Free energy of the repulsive lattice gas on the kagome lattice

The infinite kagome lattice has sites A, B and C in each cell (x,y). The bonds are A–B, A–B(−1,0), A–C, A–C(0,−1), B–C, B–C(1,−1) and their translates, where a bare letter means cell 0. Each site holds n = 0 or 1 particles. The Boltzmann weight has a factor (1/6)^(nᵢnⱼ) for each bond and 8^nᵢ for each site. Z sums these weights on a box of N sites with free boundaries. Bound p = lim (ln Z)/N, which is −βf per site.

Bounds are rounded outwards (lower ones down, upper ones up). Gaps and percentages come from the printed numbers.

Give the states 0, 1 independent probabilities (7/11, 4/11) on every site. By Gibbs–Bogoliubov, p is at least any state's entropy plus its mean log weight, here 0.65548 + (32/121) ln(1/6) + (4/11) ln 8, so p ≥ 0.9377.

Order the sites by y, then x, then letter, and write the weight as a product of one factor W per site, which depends on that site and on a few earlier ones, its shield. Summing over the last site turns its W into a number R(shield), and so on backwards, so each site multiplies Z by between min R and max R. Moving a positive factor from some sites in one W to their translates in another leaves p unchanged, and can make R more even. Each site is numbered 0, and its shield 1, 2, … is the first k of its list.
A: B(−1,0), C(0,−1), C(1,−1), C(−1,0), C(2,−1), C(−2,0), C(3,−1), C(−3,0), C(4,−1), C(−4,0)
B: A, C(1,−1), C(2,−1), C(−1,0), C(3,−1), C(−2,0), C(4,−1), C(−3,0), C(5,−1), C(−4,0)
C: B, A, C(−1,0), C(2,−1), C(−2,0), C(1,−1), C(3,−1), C(−3,0), C(4,−1), C(−4,0)

With nothing moved, only the sites that interact with site 0 matter.
A: W = (1/6)^(n₀n₁ + n₀n₂) · 8^n₀, so R(00) = 1 + 8 = 9, R(01) = R(10) = 1 + 4/3 = 7/3, R(11) = 1 + 2/9 = 11/9.
B: W = (1/6)^(n₀n₁ + n₀n₂) · 8^n₀, so R(00) = 1 + 8 = 9, R(01) = R(10) = 1 + 4/3 = 7/3, R(11) = 1 + 2/9 = 11/9.
C: W = (1/6)^(n₀n₁ + n₀n₂) · 8^n₀, so R(00) = 1 + 8 = 9, R(01) = R(10) = 1 + 4/3 = 7/3, R(11) = 1 + 2/9 = 11/9.
Hence 11/9 × 11/9 × 11/9 ≤ e^(3p) ≤ 9 × 9 × 9, and 0.200 ≤ p ≤ 2.198.

At k = 2, move factors from 1 of A to 0 of B; 2 of A to 0 of C; 2 of B to 0 of C; 2 of C to 0 of A; 1 of C to 0 of B; 1,2 of A to 0,2 of B and 1,2 of C to 0,1 of B.
A: W = (1/6)^(n₀n₁ + n₀n₂) · 8^n₀ · (11/4)^(n₁ + n₂) · (5/12)^n₀ · (12/23)^(n₁n₂), so R(00) = 1 + 3.333 = 4.333, R(01) = R(10) = 2.750 + 1.528 = 4.278, R(11) = 3.946 + 0.365 = 4.311.
B: W = (1/6)^(n₀n₁ + n₀n₂) · 8^n₀ · (4/11)^n₀ · (11/9)^n₂ · (5/12)^n₀ · (23/12)^(n₀n₂) · (11/6)^(n₀n₁), so R(00) = 1 + 1.212 = 2.212, R(01) = 1.222 + 0.473 = 1.695, R(10) = 1 + 0.370 = 1.370, R(11) = 1.222 + 0.145 = 1.367.
C: W = (1/6)^(n₀n₁ + n₀n₂) · 8^n₀ · (4/11)^n₀ · (9/11)^n₀ · (12/5)^(n₁ + n₂) · (6/11)^(n₁n₂), so R(00) = 1 + 2.380 = 3.380, R(01) = R(10) = 2.400 + 0.952 = 3.352, R(11) = 3.142 + 0.208 = 3.350.
Hence, rounding outwards, 4.277 × 1.366 × 3.349 ≤ e^(3p) ≤ 4.334 × 2.213 × 3.381, and 0.991 ≤ p ≤ 1.160.

Next, arbitrary moved factors are optimized for each side separately, the lower one by a local search. The upper bound is then the Markov entropy decomposition, which replaces the entropy per site by that of a site given its shield. Gaps are relative to Δ = p − 0.8370, the gain over uniformly random states, which is 0.230 at the midpoint of the best bounds.
k | shield states | p ≥ | p ≤ | gap/Δ | time
2 | 12 | 1.051 | 1.089 | 17% | 0.1 s
3 | 24 | 1.0631 | 1.0695 | 2.8% | 0.1 s
4 | 48 | 1.0649 | 1.0688 | 1.7% | 0.1 s
5 | 96 | 1.0659 | 1.0675 | 0.70% | 0.2 s
6 | 192 | 1.06661 | 1.06698 | 0.16% | 0.2 s
7 | 384 | 1.066718 | 1.066817 | 0.043% | 0.4 s
8 | 768 | 1.066756 | 1.066794 | 0.017% | 1 s
9 | 1,536 | 1.0667674 | 1.0667772 | 0.0043% | 8 s
10 | 3,072 | 1.0667710 | 1.0667750 | 0.0017% | 42 s

Adding C(1,−1) for A, C(2,−1) for B and C(−1,0) for C at k = 3 divides the gap by 5.9, while adding C(−1,0) for A, C(−1,0) for B and C(2,−1) for C at k = 4 removes 39% of it. The Bethe approximation, 1.1047, lies 16% of Δ above the best upper bound. At k = 7, the upper bound is 2.198 with nothing moved, 1.2431 with one-site factors, 1.06867 with pairs, 1.066861 with triples and 1.066817 with four-site factors, as with all factors.

The local distribution that attains the k = 10 upper bound has, uncertified, ⟨nᵢnⱼ⟩ = 0.086 and ⟨nᵢ⟩ = 0.386, against 0.132 and 0.364 in the product state. With the weight 8^(nᵢ) changed to w^(nᵢ), the bounds on p are these.
w | product state ≥ | k = 7 ≥ | k = 7 ≤
3 | 0.619 | 0.723491 | 0.723550
5 | 0.775 | 0.893525 | 0.893609
6 | 0.835 | 0.958796 | 0.958887
8 | 0.937 | 1.066718 | 1.066817
10 | 1.021 | 1.15462 | 1.15473
15 | 1.185 | 1.32384 | 1.32395